The mixture A₂B₂ in a one-dimensional trap, with contact forces

Two bosons A of mass 1 and two bosons B of mass 4 move in ℝ, each with p²/2m + ½mx² (ħ = ω = 1). A pair at distance r has V = 0.25δ(r) for AA, V = 0.5δ(r) for AB and V = 0.5δ(r) for BB. E is the ground-state energy.

Bounds, including those on the pairs' levels, are rounded outwards (lower ones down, upper ones up); a tiny safety margin can shift even round values. The gap and its percentage come from the printed numbers.

The total mass is 2 + 8 = 10. Post's identity makes H − 1/2 a sum of pair terms ½wp² + ½kr² + V, with k = mm′/10 and w = (m + m′)²/(10mm′). For gδ(r) the lowest level is η√(wk), where 2Γ(¾ − η/2)/Γ(¼ − η/2) = −γ and γ = g/(w³k)^¼.
pair | number | k | w | √(wk) | γ | η | level ≥
AA | 1 | 1/10 | 2/5 | 0.2000 | 0.8839 | 0.8608 | 0.1721
AB | 4 | 2/5 | 5/8 | 0.5000 | 0.89443 | 0.8639 | 0.4319
BB | 1 | 8/5 | 2/5 | 0.8000 | 0.8839 | 0.8608 | 0.6886
So E ≥ 0.5 + 0.1721 + 4 × 0.4319 + 0.6886 = 3.0883.

The internal kinetic energy of A₂ and B₂ can be reshared, since any normalized mix of pᵢ − P/N, pⱼ − P′/N′ and two species' relative momentum is conjugate to r, with P and P′ their total momenta. A share s from N bosons of total mass M gives like pairs w = 4s/M, and n unlike pairs √w = Σ√(s(N − 1)²/Mn) + √((M + M′)²/10MM′n). A gives 0.2 (was 1/5) to AA and 0.8 (was 4/5) to AB; B gives 0.2 (was 1/5) to AB and 0.8 (was 4/5) to BB (10 ms to optimize).
pair | w, rounded down | √(wk) | γ | η | level ≥
AA | 0.2 × 2 ≥ 0.40000 | 0.2000 | 0.8839 | 0.8608 | 0.1721
AB | [√(0.8 × 1/8) + √(0.2 × 1/32) + √(5/32)]² ≥ 0.62499 | 0.5000 | 0.89444 | 0.8639 | 0.4319
BB | 0.8 × 1/2 ≥ 0.40000 | 0.8000 | 0.8839 | 0.8608 | 0.6886
Now E ≥ 0.5 + 0.1721 + 4 × 0.4319 + 0.6886 = 3.0883.

From above take exp(−½Σar²), with a = 0.067 for AA, 0.27 for AB and 1.1 for BB. A pair has ⟨r²⟩ = (1/2)R and ⟨δ⟩ = 1/√(πR), where R is its resistance in a network of conductances a. Modes within A have stiffness 2 × 0.067 + 2 × 0.27 = 0.674 and within B have stiffness 2 × 0.27 + 2 × 1.1 = 2.74. Energies are rounded up.
pair | R | (1/4)a(1/m + 1/m′) | (1/4)kR | ⟨V⟩ | all such pairs
AA | 2/0.674 ≈ 2.967 | 0.0335 | 0.0742 | 0.0819 | 0.1896
AB | (1/2)/0.674 + (1/2)/2.74 + 1/1.080 ≈ 1.8502 | 0.0844 | 0.1851 | 0.2074 | 1.9076
BB | 2/2.74 ≈ 0.7299 | 0.1375 | 0.2920 | 0.3302 | 0.7597
With the centre of mass, E ≤ 3.3569.

So 3.0883 ≤ E ≤ 3.3569. The gap 0.2686 is 22% of the trial state's Σ|⟨V⟩| = 1.24, and resharing gained nothing. Gaussians of the unrounded widths overshoot the reshared levels by totals of 0.0177 for AA, 0.1802 for AB and 0.0706 for BB, leaving 0.0001 for the trial state's extra kinetic energy and rounding.

Changing only AB gives:
V for AB | A's share to AB | Post | reshared | upper
−0.5δ(r) | 0.922 | 0.915 | 0.994 | 1.385
0.25δ(r) | 0.78 | 2.786 | 2.786 | 2.929
δ(r) | 0.85 | 3.466 | 3.471 | 4.132